3 to 20 fermions held together by an exponential well

N identical fermions move in the three-dimensional continuum at zero total momentum, with H = Σpᵢ²/2m + Σv(rᵢⱼ) over all pairs and v(r) = −12 exp(−r). Units are ħ = m = 1. All have the same spin. Bound the bottom E of the spectrum for N = 3, 5, 10 and 20.

Bounds are rounded outwards (lower ones down, upper ones up), with each boson energy in the summary rounded up. Gaps come from the printed numbers.

Pairs. At zero total momentum H is the sum over pairs of ap² + v with a = 2/N (Hall–Post), so an even pair is above that operator's lowest even level, and an odd pair above its lowest odd one (0 if there is none). Here every pair is odd.
Stars. H is also half the sum, over each choice of a central particle, of the others moving independently around it in ap² + v with a = 1/(N − 1) (Lévy-Leblond). They must fill its levels by Pauli's rule. Let Fₙ be the sum of the lowest n states; labels such as 1p count the levels within a partial wave. A spin state with n particles then contributes [(N − n)Fₙ + nFₙ₋₁]/2.
Upper bounds come from determinants of oscillator orbitals, the lowest being exp(−r²/2s), filled in the order x, y, z, xx, xy, xz, yy, …. With Q quanta, their internal kinetic energy is (Q + (3/2)(N − 1))/2s, and their potential energy is a sum of Talmi integrals Iₖ, the means of v in the densities r²ᵏ exp(−r²/2s). As v is concave in r², any tangent α + λr² lies above it, and that solvable problem bounds E from the same side (envelope theory).

N = 3. At a = 2/3 the even and odd levels are at least −3.771 and −1.423. So E ≥ 3 × (−1.423) ≥ −4.27. At a = 1/2 the lowest states are at or above −4.323 (1s) and −1.994 (1p ×3), so E ≥ 1.5 F₂ = 1.5 × (−6.317) ≥ −9.48. The determinant has Q = 2 and ⟨H⟩ = 2.5/s + 3I₁. At s = 0.42, I₀, I₁, … ≈ −4.66193, −3.32068, so ⟨H⟩ ≈ 5.9524 − 9.9620 and E ≤ −4.00. The tangent at r = 1.42 has α ≈ −4.960 and λ ≈ 1.021, so E ≤ 3α + 5√(6λ) ≤ −2.50.

N = 5. At a = 2/5 the even and odd levels are at least −4.740 and −2.450. So E ≥ 10 × (−2.450) ≥ −24.50. At a = 1/4 the lowest states are at or above −5.578 (1s) and −3.414 (1p ×3), so E ≥ 2.5 F₄ = 2.5 × (−15.820) ≥ −39.55. The determinant has Q = 5 and ⟨H⟩ = 5.5/s + (81/8)I₁ − (11/4)I₂ + (21/8)I₃. At s = 0.267, I₀, I₁, … ≈ −5.571, −4.246, −3.413, −2.829, so ⟨H⟩ ≈ 20.60 − 41.03 and E ≤ −20.43. The tangent at r = 1.18 has α ≈ −5.8629 and λ ≈ 1.5624, so E ≤ 10α + 11√(10λ) ≤ −15.14.

N = 10. At a = 1/5 the even and odd levels are at least −5.954 and −3.864. So E ≥ 45 × (−3.864) ≥ −173.9. At a = 1/9 the lowest states are at or above −6.869 (1s), −4.998 (1p ×3), −3.997 (2s) and −3.575 (1d ×5), so E ≥ 5 F₉ = 5 × (−40.160) ≥ −200.8. The determinant has Q = 15 and ⟨H⟩ = 14.25/s + (165/4)I₁ − (45/2)I₂ + (105/4)I₃. At s = 0.153, I₀, I₁, … ≈ −6.6456, −5.4070, −4.5816, −3.9742, so ⟨H⟩ ≈ 93.14 − 224.28 and E ≤ −131.1. The tangent at r = 0.954 has α ≈ −6.827 and λ ≈ 2.423, so E ≤ 45α + 28.5√(20λ) ≤ −108.8.

N = 20. At a = 1/10 the even and odd levels are at least −7.021 and −5.192. So E ≥ 190 × (−5.192) ≥ −987. At a = 1/19 the lowest states are at or above −7.871 (1s), −6.292 (1p ×3), −5.375 (2s), −5.043 (1d ×5), −4.360 (2p ×3) and −4.009 (1f ×7), so E ≥ 10 F₁₉ = 10 × (−94.471) ≥ −945. The determinant has Q = 45 and ⟨H⟩ = 36.75/s + (5145/32)I₁ − (1455/8)I₂ + (4795/16)I₃ − (1575/8)I₄ + (3465/32)I₅. At s = 0.0955, I₀, I₁, … ≈ −7.483, −6.356, −5.575, −4.982, −4.508, −4.116, so ⟨H⟩ ≈ 385 − 1059 and E ≤ −674. The tangent at r = 0.831 has α ≈ −7.399 and λ ≈ 3.145, so E ≤ 190α + 73.5√(40λ) ≤ −581.

Summary. The first bound puts every pair in the even level. The gap is between the best lower bound and the upper one, relative to the size of the lower bound.
N | no Pauli rule | parity | stars | upper bound | gap
3 | −11.32 | −4.27 | −9.48 | −4.00 | 6.3% (parity)
5 | −47.40 | −24.50 | −39.55 | −20.43 | 17% (parity)
10 | −268.0 | −173.9 | −200.8 | −131.1 | 25% (parity)
20 | −1334 | −987 | −945 | −674 | 29% (stars)
Subtracting the energy of a Gaussian state of as many bosons proves that antisymmetry costs at least −4.27 + 11.10 = 6.83 for N = 3, −24.50 + 46.87 = 22.37 for N = 5, −173.9 + 266.2 = 92.3 for N = 10 and −945 + 1328 = 383 for N = 20.